Finite-size gap criteria for a spin-2 chain with a deformed double valence bond

On an infinite chain with the spin-2 states |2⟩, |1⟩, |0⟩, |−1⟩, |−2⟩, Ω has amplitudes ⋯A(s₁)A(s₂)⋯, where
A(2) = [[0,0,3], [0,0,0], [0,0,0]]
A(1) = [[0,3,0], [0,0,−3], [0,0,0]]
A(0) = [[1,0,0], [0,−1,0], [0,0,1]]
A(−1) = [[0,0,0], [−1,0,0], [0,1,0]]
A(−2) = [[0,0,0], [0,0,0], [1,0,0]]
In H = Σhᵢ, each h projects 2 adjacent sites on the kernel of their density matrix in Ω. Bound the bulk gap Δ.

All bounds are rounded outwards (lower ones down, upper ones up). The percentage after “at least” comes from the printed bounds, and is rounded down.

The entries of A(s₁)A(s₂) give the 2-site states that occur in Ω:
(1,1): 3|2,−2⟩ − 3|1,−1⟩ + |0,0⟩
(1,2): 3|2,−1⟩ − 3|1,0⟩ + 3|0,1⟩
(1,3): 3|2,0⟩ − 9|1,1⟩ + 3|0,2⟩
(2,1): −3|1,−2⟩ + |0,−1⟩ − |−1,0⟩
(2,2): −3|1,−1⟩ + |0,0⟩ − 3|−1,1⟩
(2,3): −3|1,0⟩ + 3|0,1⟩ − 3|−1,2⟩
(3,1): |0,−2⟩ − |−1,−1⟩ + |−2,0⟩
(3,2): |0,−1⟩ − |−1,0⟩ + 3|−2,1⟩
(3,3): |0,0⟩ − 3|−1,1⟩ + 3|−2,2⟩
They span 9 of 25 dimensions. Products of length 2 span all 3×3 matrices and 3 sites have exactly 9 zero-energy states. So on any longer stretch those differ only by their end indices, and Ω is the infinite chain's only one. The range of h is the orthogonal complement, spanned by these orthogonal vectors (squared norms in brackets):
φ₁ = |2,2⟩ (1); φ₂ = |2,1⟩ (1); φ₃ = |1,2⟩ (1); φ₄ = |−1,−2⟩ (1); φ₅ = |−2,−1⟩ (1); φ₆ = |−2,−2⟩ (1)
φ₇ = |2,0⟩ − |0,2⟩ (2); φ₈ = 3|2,0⟩ + 2|1,1⟩ + 3|0,2⟩ (22)
φ₉ = |1,0⟩ + |0,1⟩ (2); φ₁₀ = 2|2,−1⟩ + |1,0⟩ − |0,1⟩ − 2|−1,2⟩ (10)
φ₁₁ = |2,−2⟩ + |1,−1⟩ − |−1,1⟩ − |−2,2⟩ (4); φ₁₂ = |2,−2⟩ − |1,−1⟩ − 6|0,0⟩ − |−1,1⟩ + |−2,2⟩ (40)
φ₁₃ = |0,−1⟩ + |−1,0⟩ (2); φ₁₄ = 2|1,−2⟩ + 3|0,−1⟩ − 3|−1,0⟩ − 2|−2,1⟩ (26)
φ₁₅ = |0,−2⟩ + |−1,−1⟩ (2); φ₁₆ = |0,−2⟩ − |−1,−1⟩ − 2|−2,0⟩ (6)

H² is H plus anticommutators, and only those of overlapping terms can be negative. Projectors obey {h₁,h₂} ≥ −c(h₁ + h₂), where c² is the largest eigenvalue x < 1 of h₁h₂. Its distinct blocks with such an x above 0, with the inner products of the unnormalized vectors:
φ₁|0⟩, φ₂|1⟩, φ₇|2⟩, φ₈|2⟩ against |0⟩φ₁, |1⟩φ₃, |2⟩φ₇, |2⟩φ₈: [[0,0,1,3], [0,0,0,2], [−1,0,−1,3], [3,2,−3,9]]; (121x − 1)(x − 1)³ = 0; x = 1/121
φ₁|−1⟩, φ₂|0⟩, φ₃|0⟩, φ₇|1⟩, φ₈|1⟩, φ₉|2⟩, φ₁₀|2⟩ against |−1⟩φ₁, |0⟩φ₂, |0⟩φ₃, |1⟩φ₇, |1⟩φ₈, |2⟩φ₉, |2⟩φ₁₀: [[0,0,0,0,0,0,2], [0,0,0,0,0,1,1], [0,0,0,1,3,0,0], [0,−1,0,0,0,1,−1], [0,3,0,0,4,3,−3], [0,0,1,−1,3,0,0], [−2,0,−1,−1,3,0,−4]]; (x − 1)⁴(3025x³ − 3334x² + 781x − 1) = 0; x = 0.7654
On the 15 states connected to |2,2,−2⟩ h₁ and h₂ have ranks 9 and 9; (x − 1)⁴(4840000x⁵ − 5985225x⁴ + 2561381x³ − 438258x² + 24676x − 1) = 0; x = 0.4953
On the 18 states connected to |2,1,−2⟩ h₁ and h₂ have ranks 10 and 10; x = 0.8393
On the 19 states connected to |2,0,−2⟩ h₁ and h₂ have ranks 10 and 10; x = 0.7092
On the 18 states connected to |2,−1,−2⟩ h₁ and h₂ have ranks 10 and 10; x = 0.5640
On the 15 states connected to |2,−2,−2⟩ h₁ and h₂ have ranks 9 and 9; (x − 1)⁴(2433600x⁵ − 2571241x⁴ + 820165x³ − 78162x² + 628x − 1) = 0; x = 0.5439
φ₄|0⟩, φ₅|0⟩, φ₆|1⟩, φ₁₃|−2⟩, φ₁₄|−2⟩, φ₁₅|−1⟩, φ₁₆|−1⟩ against |0⟩φ₄, |0⟩φ₅, |1⟩φ₆, |−2⟩φ₁₃, |−2⟩φ₁₄, |−1⟩φ₁₅, |−1⟩φ₁₆: [[0,0,0,0,0,0,−2], [0,0,0,1,−3,0,0], [0,0,0,0,−2,0,0], [1,0,0,0,0,1,1], [3,0,2,0,−4,−3,−3], [0,1,0,0,0,1,−1], [0,1,0,−2,−6,−1,1]]; (x − 1)⁴(1521x³ − 1414x² + 173x − 1) = 0; x = 0.7860
φ₅|−1⟩, φ₆|0⟩, φ₁₅|−2⟩, φ₁₆|−2⟩ against |−1⟩φ₄, |0⟩φ₆, |−2⟩φ₁₅, |−2⟩φ₁₆: [[0,0,1,−1], [0,0,0,−2], [1,1,0,0], [−1,1,−2,−2]]; (9x − 1)(x − 1)³ = 0; x = 1/9
So c ≤ 0.917: H² ≥ (1 − 2c)H has coefficient −0.834 and fails.

Finite-size criteria. Let εₘ be the least nonzero level of m consecutive terms. Here ε₄ ≥ 0.0854, so for weights wⱼ the translates of (Σwⱼhⱼ)² sum to at least ε₄(Σwⱼ)²H/4, by Cauchy–Schwarz. That sum counts the products of terms n apart with weight qₙ = Σwⱼwⱼ₊ₙ. Compared with q₁H², it lacks only products of commuting terms, which are ≥ 0, and h² = h bounds its excess.
Knabe's flat weights: w = (1, 1, 1, 1), q = (4, 3, 2, 1), so 3H² + H ≥ (4²/4)·0.0854H, which is empty unless ε₄ > 1/4.
Gosset and Mozgunov's j(m + 1 − j): w = (2, 3, 3, 2), q = (26, 21, 12, 4), so 21H² + 5H ≥ (10²/4)·0.0854H, which is empty unless ε₄ > 1/5.

The transfer map E(X) = ΣA(s)XA(s)ᵀ is [[1,9,9], [1,1,9], [1,1,1]] on X₁₁,X₂₂,X₃₃, [[−1,−9], [−1,−1]] on X₁₂,X₂₃ (likewise transposed) and 1 on X₁₃ (likewise transposed). From (x + 4)²(x − 1)²(x − 2)²(x³ − 3x² − 24x − 64) = 0 its top eigenvalue is λ = 7.407, with left eigenvector L = diag(1, 2.080, 4.327) and right R = diag(1, 0.4807, 0.2311). The next in modulus is −4, so the correlation length is 1.62.

Upper bound. Superpose, with phases zˣ = e^(ikx), the states in which site x has B in place of A, where B(2) = e₁₂, B(1) = 4e₁₁ − 2e₂₂ + 3e₃₃, B(0) = −e₂₁ + e₃₂, B(−1) = 2e₃₁, B(−2) = 0 in matrix units eᵢⱼ. A term of H feels only the copies with B under it, and each φ with N ≠ 0 contributes (from unrounded λ, L and R, here and below):
φ | N = ⟨φ|BA + zAB⟩ | tr(N†LNR)/‖φ‖²
φ₂ | (−3+9z)e₁₃ | 20.8008 − 12.4805 cos k
φ₃ | 12e₁₃ | 33.2813
φ₇ | (−1+2z)e₁₂ + 3e₂₃ | 3.36525 − 0.961500 cos k
φ₈ | 21e₁₂ + (3−18z)e₂₃ | 16.9137 − 2.36004 cos k
φ₉ | (4+z)e₁₁ + (−1−z)e₂₂ + 3ze₃₃ | 14.0000 + 5.00000 cos k
φ₁₀ | (2+5z)e₁₁ + (5−3z)e₂₂ + (−6−3z)e₃₃ | 10.8000 + 2.60000 cos k
φ₁₁ | (2−2z)e₂₁ + (−3+z)e₃₂ | 9.36038 − 7.28029 cos k
φ₁₂ | (4+4z)e₂₁ + (−3−3z)e₃₂ | 2.60010 + 2.60010 cos k
φ₁₃ | (1+z)e₃₁ | 4.32675 + 4.32675 cos k
φ₁₄ | (−3+z)e₃₁ | 1.66413 − 0.998480 cos k
The sum 117.11 − 9.5540 cos k, over λ²tr(LR) = 164.58, is the energy per site: 0.7696 at k = π. Copies 0,1,2,3 sites apart overlap by 2.29, −1.09, 0.975, −0.422, and the Fourier sum of all overlaps is the squared norm per site, 8.344. So Δ ≤ 0.0923. The single mode Σₓe^(ikx)(Oₓ − ⟨O⟩)Ω with O = |1⟩⟨0| and k = π gives 0.243. Optimizing B on 1, 2, 3 sites (36, 180, 900 parameters, 4 s) gives Δ ≤ 0.0902, 0.0708, 0.0683 at k = π.

The lower bounds from each length follow, but no length makes a finite-size criterion positive. A semidefinite program also looks for a γ for which H² − γH splits into positive m-term pieces and positive distant products, so Δ ≥ γ.
m | largest matrix | εₘ ≥ | unknowns in the program | γ | seconds
2 | 19 | 0.0838 | 21 | fails (≈ −0.72) | 0.03
3 | 85 | 0.0961 | 768 | fails (≈ −0.029) | 0.5
4 | 381 | 0.0854 | – | not run | 0.4

So Δ ≤ 0.0683, and none of these lower bounds is positive. The level ε₄ exceeds Δ by at least 25%.